Ground-state bootstrap of a tetrahedron of quartic oscillators

On the whole of ℝ⁴, with ħ = 1, H = ½(p_x² + p_y² + p_z² + p_w²) + V and
  V = (x² + y² + z² + w²) + 0.1(x⁴ + y⁴ + z⁴ + w⁴) + 3(x²y² + x²z² + y²w² + y²z²) + [(x − w)² + (z − w)²].
Bound the ground energy E₀ on both sides.

Bounds, including derived ones, are rounded outwards (lower ones down, upper ones up). Widths and growth factors come from the printed numbers, and keep two significant digits.

Expanded, V = 0.1x⁴ + 3x²y² + 3x²z² + 0.1y⁴ + 3y²z² + 3y²w² + 0.1z⁴ + 0.1w⁴ + 2x² − 2xw + y² + 2z² − 2zw + 3w². The ground state is invariant under y → −y, (x, z, w) → (−x, −z, −w) and (x, z) → (z, x). The partial derivatives of V are
  V_x = 0.4x³ + 6xy² + 6xz² + 4x − 2w
  V_y = 6x²y + 0.4y³ + 6yz² + 6yw² + 2y
  V_z = 6x²z + 6y²z + 0.4z³ + 4z − 2w
  V_w = 6y²w + 0.4w³ − 2x − 2z + 6w
Stationarity, ⟨[H, O]⟩ = 0, gives
  O = xp_x: ⟨p_x²⟩ = 0.4⟨x⁴⟩ + 6⟨x²y²⟩ + 6⟨x²z²⟩ + 4⟨x²⟩ − 2⟨xw⟩
  O = yp_y: ⟨p_y²⟩ = 6⟨x²y²⟩ + 0.4⟨y⁴⟩ + 6⟨y²z²⟩ + 6⟨y²w²⟩ + 2⟨y²⟩
  O = wp_w: ⟨p_w²⟩ = 6⟨y²w²⟩ + 0.4⟨w⁴⟩ − 2⟨xw⟩ − 2⟨zw⟩ + 6⟨w²⟩
  O = xp_w − wp_x: −0.4⟨x³w⟩ − 6⟨xz²w⟩ + 0.4⟨xw³⟩ − 2⟨x²⟩ − 2⟨xz⟩ + 2⟨xw⟩ + 2⟨w²⟩ = 0
  O = zp_w − wp_z: −6⟨x²zw⟩ − 0.4⟨z³w⟩ + 0.4⟨zw³⟩ − 2⟨xz⟩ − 2⟨z²⟩ + 2⟨zw⟩ + 2⟨w²⟩ = 0
So E₀ = ⟨ε⟩, with ε = 0.3x⁴ + 9x²y² + 9x²z² + 0.3y⁴ + 9y²z² + 9y²w² + 0.3z⁴ + 0.3w⁴ + 4x² − 4xw + 2y² + 4z² − 4zw + 6w².

Every state has ⟨O†O⟩ ≥ 0, and the ground state also has ⟨O†[H, O]⟩ ≥ 0, as O cannot lower its energy. For O = ∂_x + W, with a polynomial W, these are ⟨P⟩ ≥ 0 and ⟨N⟩ ≥ 0, where
  P = xV_x + W² − W_x, N = ½V_xx − 2WV_x + 0.5|∇W|², and likewise in the other variables.

From below:
  O = ∂_x + 2x − 0.4w: P₁ = 0.4x⁴ + 6x²y² + 6x²z² + 8x² − 3.6xw + 0.16w² − 2
  O = ∂_y + 1.5y: P₂ = 6x²y² + 0.4y⁴ + 6y²z² + 6y²w² + 4.25y² − 1.5
  O = ∂_z + 2z − 0.4w: P₃ = 6x²z² + 6y²z² + 0.4z⁴ + 8z² − 3.6zw + 0.16w² − 2
  O = ∂_w − 0.4x − 0.4z + 2.3w: P₄ = 6y²w² + 0.4w⁴ + 0.16x² + 0.32xz − 3.84xw + 0.16z² − 3.84zw + 11.29w² − 2.3
  ε − 0.5P₁ − 0.5P₂ − 0.5P₃ − 0.5P₄ = 0.1x⁴ + 3x²y² + 3x²z² + 0.1y⁴ + 3y²z² + 3y²w² + 0.1z⁴ + 0.1w⁴ − 0.08x² − 0.16xz − 0.28xw − 0.125y² − 0.08z² − 0.28zw + 0.195w² + 3.9
This equals 3.8 + 3y²w² + Σ vᵀGv, where the positive pivots of G's Gaussian elimination show that it is a sum of squares:
  v = (w², z², y², xz, x², 1), G = [0.1, 0, 0, 0, 0, −0.0275; 0, 0.1, 0.05, 0, 0.097, −0.08; 0, 0.05, 0.1, 0.12, 0.05, −0.0625; 0, 0, 0.12, 2.806, 0, −0.157; 0, 0.097, 0.05, 0, 0.1, −0.08; −0.0275, −0.08, −0.0625, −0.157, −0.08, 0.1], pivots ≈ 0.10, 0.10, 0.075, 2.6, 0.0059, 0.015
  v = (w, z, x), G = [0.25, −0.14, −0.14; −0.14, 0.08, 0.077; −0.14, 0.077, 0.08], pivots ≈ 0.25, 0.0016, 3.8×10⁻⁴
  v = (yz, xy), G = [2.9, −0.12; −0.12, 2.9], pivots ≈ 2.9, 2.9
Hence E₀ ≥ 3.8.

From above:
  O = ∂_x + 3.3x + 0.1w: N₅ = −2.64x⁴ − 0.08x³w − 39.6x²y² − 39.6x²z² − 1.2xy²w − 1.2xz²w − 25.8x² + 12.4xw + 3y² + 3z² + 0.4w² + 7.45
  O = ∂_y + 3.1y: N₆ = −37.2x²y² − 2.48y⁴ − 37.2y²z² − 37.2y²w² + 3x² − 11.8y² + 3z² + 3w² + 5.805
  O = ∂_z + 3.3z + 0.1w: N₇ = −39.6x²z² − 1.2x²zw − 39.6y²z² − 1.2y²zw − 2.64z⁴ − 0.08z³w + 3x² + 3y² − 25.8z² + 12.4zw + 0.4w² + 7.45
  O = ∂_w + 0.1x + 0.1z + 3.2w: N₈ = −1.2xy²w − 0.08xw³ − 1.2y²zw − 38.4y²w² − 0.08zw³ − 2.56w⁴ + 0.4x² + 0.8xz + 11.6xw + 3y² + 0.4z² + 11.6zw − 37.8w² + 8.13
  −ε − 0.19N₅ − 0.24N₆ − 0.19N₇ − 0.18N₈ = 0.2016x⁴ + 0.0152x³w + 7.452x²y² + 6.048x²z² + 0.228x²zw + 0.444xy²w + 0.228xz²w + 0.0144xw³ + 0.2952y⁴ + 7.452y²z² + 0.444y²zw + 6.84y²w² + 0.2016z⁴ + 0.0152z³w + 0.0144zw³ + 0.1608w⁴ − 0.46x² − 0.144xz − 0.444xw − 0.848y² − 0.46z² − 0.444zw − 0.068w² − 5.6876
This equals −6.4 + Σ vᵀGv:
  v = (w², zw, z², y², xw, xz, x², 1), G = [0.1608, 0.0072, −0.0852, 0.02, 0.0072, −0.071, −0.0852, −0.034; 0.0072, 0.1704, 0.0076, 0.142, 0.071, 0.031, 0.0827, −0.222; −0.0852, 0.0076, 0.2016, 0.151, 0.083, 0, 0.14, −0.23; 0.02, 0.142, 0.151, 0.2952, 0.142, 0.05, 0.151, −0.424; 0.0072, 0.071, 0.083, 0.142, 0.1704, 0.0313, 0.0076, −0.222; −0.071, 0.031, 0, 0.05, 0.0313, 5.768, 0, −0.072; −0.0852, 0.0827, 0.14, 0.151, 0.0076, 0, 0.2016, −0.23; −0.034, −0.222, −0.23, −0.424, −0.222, −0.072, −0.23, 0.7124], pivots ≈ 0.16, 0.17, 0.16, 0.027, 0.097, 5.5, 0.0083, 0.062
  v = (yw, yz, xy), G = [6.8, 0.08, 0.08; 0.08, 7.15, −0.05; 0.08, −0.05, 7.15], pivots ≈ 6.8, 7.1, 7.1
Hence E₀ ≤ 6.4.

Give weight 1 to x, y, z and w and weight 2 to each momentum. Both conditions, for all O up to a total weight, and stationarity, for products of two such O, form a semidefinite program in the moments. Its least and greatest ⟨H⟩ bound E₀, and its duals are checked exactly. The width between the bounds is relative to the zero-point energy, E₀ − min V ≈ 4.54.

constraints | free moments | lower | upper | width | seconds
⟨V⟩ with position moments only | 19 | 0 | none | — | 0.03
weight 2, without ⟨O†[H, O]⟩ ≥ 0 | 18 | 3.91 | none | — | 0.05
weight 2 (19 operators) | 18 | 3.91 | 6.11 | 0.48 | 0.1
weight 3 (55 operators) | 56 | 4.5404 | 4.578 | 0.0083 | 0.4
weight 4 (140 operators) | 138 | 4.542678 | 4.54298 | 6.7×10⁻⁵ | 5
weight 5 (316 operators) | 322 | 4.54270077 | 4.54270135 | 1.3×10⁻⁷ | 94

Trial states give E₀ ≤ 4.621 (Hartree product) and E₀ ≤ 4.54270085 (15 oscillator states a variable). The bootstrap's upper bound passes the first at weight 3.

With constraints left out at weight 3, each bound's distance from the opposite end of the best interval, [4.54270077, 4.54270085], grows by the factor in brackets:

restriction | lower | upper
momenta appear in no product | 4.5348 (×3.4) | 5.24 (×20)
no O above weight 2 mixes three variables | 4.5402 (×1.1) | 4.578 (×1.0)
⟨O†[H, O]⟩ ≥ 0 only to weight 2, stationarity kept | 3.91 (×270) | 6.11 (×44)
⟨O†O⟩ only to weight 2 | 3.91 (×270) | 6.07 (×43)
no O of weight 3 acts on y | 4.08 (×200) | 5.68 (×32)

The same constraints bound other means. The further columns are uncertified.

mean of | certified at weight 3 | a loose optimum at weight 2, without ⟨O†[H, O]⟩ ≥ 0 | Hartree product state
x² | [0.2001, 0.2058] | 0.2581 | 0.19
y² | [0.2076, 0.2173] | 0.33 | 0.21
w² | [0.1948, 0.1986] | 0.23 | 0.18
x²y² | [0.0387, 0.0420] | 0 within 10⁻⁴ | 0.041
zw | [0.0290, 0.0326] | 0.052 | 0 within 10⁻⁴
y²w² | [0.0374, 0.0408] | 0 within 10⁻⁴ | 0.038
x⁴ | [0.122, 0.141] | 0.2091 | 0.11
p_x² | [1.266, 1.282] | 1.01 | 1.29

The loose optimum has ⟨x⁴⟩/⟨x²⟩² = 3.14, while the true ratio is in [2.88, 3.53]. O = 0.82x + 0.82z + w + 0.03x³ − 0.09x²z − 0.09xz² + 0.03z³ has zero mean, ⟨O[H, O]⟩ ≤ 1.1741 and ⟨O²⟩ ≥ 0.5678, so E₁ − E₀ ≤ 2.068 (diagonalization gives 2.014). The harmonic approximation min V + ½Σω, with min V ≈ 0 and ω ≈ 1.41, 1.41, 2, 2.83, gives 3.825, which is provably too low.